Ground-state bootstrap of coupled anharmonic modes

On the whole of ℝ³, with ħ = 1, H = ½(p_x² + p_y² + p_z²) + V and
  V = −0.5x² + x⁴ + 0.5y² + 0.25y⁴ + 0.5z² + 0.5z⁴ + x²y² + 2x²yz + 0.5y²z².
Bound the ground energy E₀ on both sides.

Bounds, including derived ones, are rounded outwards (lower ones down, upper ones up). Widths and growth factors come from the printed numbers, and keep two significant digits.

The ground state is invariant under x → −x and (y, z) → (−y, −z). The partial derivatives of V are
  V_x = 4x³ + 2xy² + 4xyz − x
  V_y = 2x²y + 2x²z + y³ + yz² + y
  V_z = 2x²y + y²z + 2z³ + z
Stationarity, ⟨[H, O]⟩ = 0, gives
  O = xp_x: ⟨p_x²⟩ = 4⟨x⁴⟩ + 2⟨x²y²⟩ + 4⟨x²yz⟩ − ⟨x²⟩
  O = yp_y: ⟨p_y²⟩ = 2⟨x²y²⟩ + 2⟨x²yz⟩ + ⟨y⁴⟩ + ⟨y²z²⟩ + ⟨y²⟩
  O = zp_z: ⟨p_z²⟩ = 2⟨x²yz⟩ + ⟨y²z²⟩ + 2⟨z⁴⟩ + ⟨z²⟩
  O = yp_z − zp_y: 2⟨x²y²⟩ − 2⟨x²yz⟩ − 2⟨x²z²⟩ + ⟨yz³⟩ = 0
So E₀ = ⟨ε⟩, with ε = 3x⁴ + 3x²y² + 6x²yz + 0.75y⁴ + 1.5y²z² + 1.5z⁴ − x² + y² + z².

Every state has ⟨O†O⟩ ≥ 0, and the ground state also has ⟨O†[H, O]⟩ ≥ 0, as O cannot lower its energy. For O = ∂_x + W, with a polynomial W, these are ⟨P⟩ ≥ 0 and ⟨N⟩ ≥ 0, where
  P = xV_x + W² − W_x, N = ½V_xx − 2WV_x + 0.5|∇W|², and likewise in the other variables.

From below:
  O = ∂_x + x: P₁ = 4x⁴ + 2x²y² + 4x²yz − 1
  O = ∂_y + 1.3y + 0.2z: P₂ = 2x²y² + 2x²yz + y⁴ + y²z² + 2.69y² + 0.52yz + 0.04z² − 1.3
  O = ∂_z + 0.2y + 1.2z: P₃ = 2x²yz + y²z² + 2z⁴ + 0.04y² + 0.48yz + 2.44z² − 1.2
  ε − 0.5P₁ − 0.5P₂ − 0.5P₃ = x⁴ + x²y² + 2x²yz + 0.25y⁴ + 0.5y²z² + 0.5z⁴ − x² − 0.365y² − 0.5yz − 0.24z² + 1.75
This equals 1.36 + Σ vᵀGv, where the positive pivots of G's Gaussian elimination show that it is a sum of squares:
  v = (z², yz, y², x², 1), G = [0.5, 0, −0.03, −0.14, −0.12; 0, 0.56, 0, 0.6, −0.25; −0.03, 0, 0.25, 0.205, −0.1825; −0.14, 0.6, 0.205, 1, −0.5; −0.12, −0.25, −0.1825, −0.5, 0.39], pivots ≈ 0.50, 0.56, 0.25, 0.16, 0.022
  v = (xz, xy), G = [0.28, 0.4; 0.4, 0.59], pivots ≈ 0.28, 0.019
Hence E₀ ≥ 1.36.

From above:
  O = ∂_x + 3x: N₄ = −24x⁴ − 12x²y² − 24x²yz + 12x² + y² + 2yz + 4
  O = ∂_y + 2.2y − 0.2z: N₅ = −8.8x²y² − 8x²yz + 0.8x²z² − 4.4y⁴ + 0.4y³z − 4.4y²z² + 0.4yz³ + x² − 2.9y² + 0.4yz + 0.5z² + 2.94
  O = ∂_z − 0.2y + 2.4z: N₆ = 0.8x²y² − 9.6x²yz + 0.4y³z − 4.8y²z² + 0.8yz³ − 9.6z⁴ + 0.5y² + 0.4yz − 1.8z² + 3.4
  −ε − 0.17N₄ − 0.23N₅ − 0.23N₆ = 1.08x⁴ + 0.88x²y² + 2.128x²yz − 0.184x²z² + 0.262y⁴ − 0.184y³z + 0.616y²z² − 0.276yz³ + 0.708z⁴ − 1.27x² − 0.618y² − 0.524yz − 0.701z² − 2.1382
This equals −3.05 + Σ vᵀGv:
  v = (z², yz, y², x², 1), G = [0.708, −0.138, 0.05, −0.242, −0.3505; −0.138, 0.516, −0.092, 0.644, −0.262; 0.05, −0.092, 0.262, 0.135, −0.309; −0.242, 0.644, 0.135, 1.08, −0.635; −0.3505, −0.262, −0.309, −0.635, 0.9118], pivots ≈ 0.71, 0.49, 0.24, 0.0085, 0.043
  v = (xz, xy), G = [0.3, 0.42; 0.42, 0.61], pivots ≈ 0.30, 0.022
Hence E₀ ≤ 3.05.

Give weight 1 to x, y and z and weight 2 to each momentum. Both conditions, for all O up to a total weight, and stationarity, for products of two such O, form a semidefinite program in the moments. Its least and greatest ⟨H⟩ bound E₀, and its duals are checked exactly. The width between the bounds is relative to the zero-point energy, E₀ − min V ≈ 2.03.

constraints | free moments | lower | upper | width | seconds
⟨V⟩ with position moments only | 13 | −0.0626 | none | — | 0.03
weight 2, without ⟨O†[H, O]⟩ ≥ 0 | 12 | 1.40 | none | — | 0.03
weight 2 (13 operators) | 12 | 1.40 | 2.95 | 0.76 | 0.04
weight 3 (32 operators) | 32 | 1.9587 | 2.024 | 0.032 | 0.1
weight 4 (71 operators) | 65 | 1.963917 | 1.9651 | 5.8×10⁻⁴ | 0.9
weight 5 (140 operators) | 129 | 1.96396319 | 1.9639663 | 1.5×10⁻⁶ | 7
weight 6 (259 operators) | 225 | 1.96396342 | 1.96396345 | 1.5×10⁻⁸ | 77

Trial states give E₀ ≤ 1.983 (Hartree product) and E₀ ≤ 1.96396343 (24 oscillator states a variable). The bootstrap's upper bound passes the first at weight 4.

With constraints left out at weight 4, each bound's distance from the opposite end of the best interval, [1.96396342, 1.96396343], grows by the factor in brackets:

restriction | lower | upper
momenta appear in no product | 1.952 (×260) | 2.67 (×620)
no product of two momenta | 1.96359 (×8.0) | 1.9653 (×1.2)
no O above weight 2 mixes variables | 1.917 (×1000) | 2.14 (×150)
⟨O†O⟩ only without momenta | 1.65 (×6800) | 2.07 (×93)

The same constraints bound other means. The further columns are uncertified.

mean of | certified at weight 4 | a loose optimum at weight 2, without ⟨O†[H, O]⟩ ≥ 0 | Hartree product state
x² | [0.3093, 0.3108] | 0.5021 | 0.30
y² | [0.30877, 0.30913] | 0.39 | 0.30
z² | [0.29846, 0.29887] | 0.42 | 0.29
x²y² | [0.09111, 0.09168] | 0.10 | 0.091
yz | [−0.02976, −0.02942] | −0.070 | 0 within 10⁻⁴
x²z² | [0.09490, 0.09556] | 0.23 | 0.088
x⁴ | [0.25677, 0.25736] | 0.3523 | 0.24
p_x² | [0.8377, 0.8391] | 0.50 | 0.85

The loose optimum has ⟨x⁴⟩/⟨x²⟩² = 1.40, while the true ratio is in [2.658, 2.691]. The covariance of x² and y² is in [−0.0050, −0.0038], so they are anticorrelated. The variance of y is at least 0.308, so the dipole sum rule makes its polarizability at least 4 × 0.308² ≥ 0.379.